Exactly solvable pieces for the spin-3/2 Heisenberg model on a bond-depleted simple cubic lattice, J = (3/4, 1, 1/4, 1/4)

Spins 3/2 sit on an infinite simple cubic lattice with 1/6 of its bonds removed. Its 3D cell has eight sites (A1 to A4, B1 to B4), and B1(1,0,0) is B1 shifted by (1,0,0) cells. Each cell's 20 bonds form four symmetry classes:
class 1, J₁ = 3/4: B1–B1(1,0,0), B2–B2(1,0,0), B3–B3(1,0,0), B4–B4(1,0,0) (making chains)
class 2, J₂ = 1: A1–A1(1,0,0), A2–A2(1,0,0), A3–A3(1,0,0), A4–A4(1,0,0) (making chains)
class 3, J₃ = 1/4: A1–A2, A1–A4(0,0,1), A2–A3(0,−1,0), A3–A4(0,1,1) (making squares)
class 4, J₄ = 1/4: A1–B1, A1–B2, A2–B3, A2–B4, A3–B1, A3–B2, A4–B3, A4–B4 (making squares)
H = Σ J Sᵢ·Sⱼ counts each bond once, with ħ = 1. Bound the ground-state energy per site, e.

Decimal bounds are rounded outwards (lower ones down, upper ones up). Gaps and percentages come from the printed numbers.

Let cₖ be the mean of ⟨S·S⟩ over class k. The classes have 1/2, 1/2, 1/2 and 1 bonds per site, so e = (3/8)c₁ + (1/2)c₂ + (1/8)c₃ + (1/4)c₄. An operator inequality on a small piece, averaged over its symmetry copies, constrains c₁, c₂, c₃ and c₄ in any state. Minimizing e under such constraints gives a lower bound. A piece's sites are numbered as listed, and a sum of spins shares its letter with its quantum number.

Single bonds allow −15/4 ≤ c₁, c₂, c₃, c₄ ≤ 9/4, so e ≥ −75/16, with the optimum c = (−15/4, −15/4, −15/4, −15/4).

Stars.
(a) On the two-arm star {B1, B1(1,0,0), B1(−1,0,0)}, K = S₂+S₃ and T = S₁+K give S₁·K = (1/2)T(T+1) − (1/2)K(K+1) − 15/8, with minimum −6 at (K, T) = (3, 3/2) (next −9/2 at (2, 1/2), then −7/2 at (3, 5/2)). Its two bonds of class 1 give 2c₁ ≥ −6, which the last optimum's −15/2 violates.
(b) On the three-arm star {A1, A2, A1(1,0,0), A1(−1,0,0)}, K = S₂+S₃+S₄ and T = S₁+K give S₁·K = (1/2)T(T+1) − (1/2)K(K+1) − 15/8, with minimum −33/4 at (K, T) = (9/2, 3) (next −27/4 at (7/2, 2), then −21/4 at (5/2, 1)). Its bonds 1–3, 1–4 (class 2) and 1–2 (class 3) give 2c₂ + c₃ ≥ −33/4, which the last optimum's −45/4 violates.
(c) The three-arm star {A1, B1, A1(1,0,0), A1(−1,0,0)} has the levels of (b). Its bonds 1–3, 1–4 (class 2) and 1–2 (class 4) give 2c₂ + c₄ ≥ −33/4, which the last optimum's −45/4 violates.
(d) The three-arm star {B1, A1, B1(1,0,0), B1(−1,0,0)} has the levels of (b). Its bonds 1–3, 1–4 (class 1) and 1–2 (class 4) give 2c₁ + c₄ ≥ −33/4, which the last optimum's −45/4 violates.
By (a), (b), (c) and (d), e = (1/16)(2c₁) + (1/8)(2c₂ + c₃) + (1/8)(2c₂ + c₄) + (1/8)(2c₁ + c₄) ≥ −3/8 − 33/32 − 33/32 − 33/32 = −111/32, now at c = (−3, −3, −9/4, −9/4).

Complete multipartite pieces.
(e) On the square {A1, A2(1,0,0), A2, A1(1,0,0)} (opposite corners first), K = S₁+S₂, L = S₃+S₄ and T = K+L give K·L = (1/2)T(T+1) − (1/2)L(L+1) − (1/2)K(K+1), with minimum −12 at (K, L, T) = (3, 3, 0) (next −11 at (3, 3, 1)). Its bonds 1–4, 2–3 (class 2) and 1–3, 2–4 (class 3) give 2c₂ + 2c₃ ≥ −12, which the last optimum's −21/2 satisfies.
They gain nothing, as c = (−3, −3, −9/4, −9/4) still satisfies all 4 inequalities kept for these pieces. The others aren't listed here.

Trial states give upper bounds.
Put A2, A4, B1 and B2 down and A1, A3, B3 and B4 up, reversing with each step along the first axis. Then 4 of 4, 4 of 4, 4 of 4 and 8 of 8 bonds are antiparallel, so c = (−9/4, −9/4, −9/4, −9/4) and e ≤ −45/16 = −2.8125.
On each antiparallel bond of class 1 or 2, with i up and j down, now apply exp(−2iθ SˣᵢSʸⱼ), and write s = sin θ, u = cos θ. These gates commute, and a partner of spin S shortens a site's mean spin by u^(2S). Summing 2S over a site's partners gives m = 6. With g = uᵐ⁻¹, a gated bond's ⟨S·S⟩ is multiplied by gᵢgⱼ + s(gᵢ + gⱼ), and any other's by u^(2S) for each partner that its ends don't share:
  c₁ = −(9/4)u¹⁰ − (9/2)su⁵
  c₂ = −(9/4)u¹⁰ − (9/2)su⁵
  c₃ = −(9/4)u¹²
  c₄ = −(9/4)u¹²
At s = 0.13, c ≈ (−2.6268, −2.6268, −2.0313, −2.0313) and e ≤ −3.0601.

Each row keeps the pieces above it, except in the last column. Gaps run from the exact fractions above to the −3.0601 of the gated state, relative to its magnitude.
pieces added | inequalities kept for these pieces (the strongest for each left side) | e ≥ | gap | e ≥ from these and single bonds
single bonds | 8 | −4.6875 | 53% | −4.6875
stars | 20 | −3.4688 | 13% | −3.4688
complete multipartite pieces | 4 | −3.4688 | 13% | −4.1250
The last column also rests on:
  c₁ + c₂ + 2c₄ ≥ −12, from equal weights on the square {A1, B1(1,0,0), B1, A1(1,0,0)} (opposite corners first)
  for complete multipartite pieces, e = (1/4)c₁ + (1/4)c₂ + (1/16)(2c₂ + 2c₃) + (1/8)(c₁ + c₂ + 2c₄) ≥ −15/16 − 15/16 − 3/4 − 3/2 = −33/8
Of the inequalities kept in all rows together, 18 aren't printed above, as no bound in the table needs them.

So −3.4688 ≤ e ≤ −3.0601. The gated state leaves slack 0.7464 in (a), 0.9651 in (b), 0.9651 in (c) and 0.9651 in (d). Multiplied by 1/16, 1/8, 1/8 and 1/8, that is 11%, 30%, 30% and 30% of the gap of 0.4087 (101% in all, owing to rounding). With e ≤ −3.0601, single bonds and the lettered inequalities force −3.000 ≤ c₁ ≤ −1.410; c₂ ≤ −1.620; c₃ ≤ 1.020; c₄ ≤ 0.135.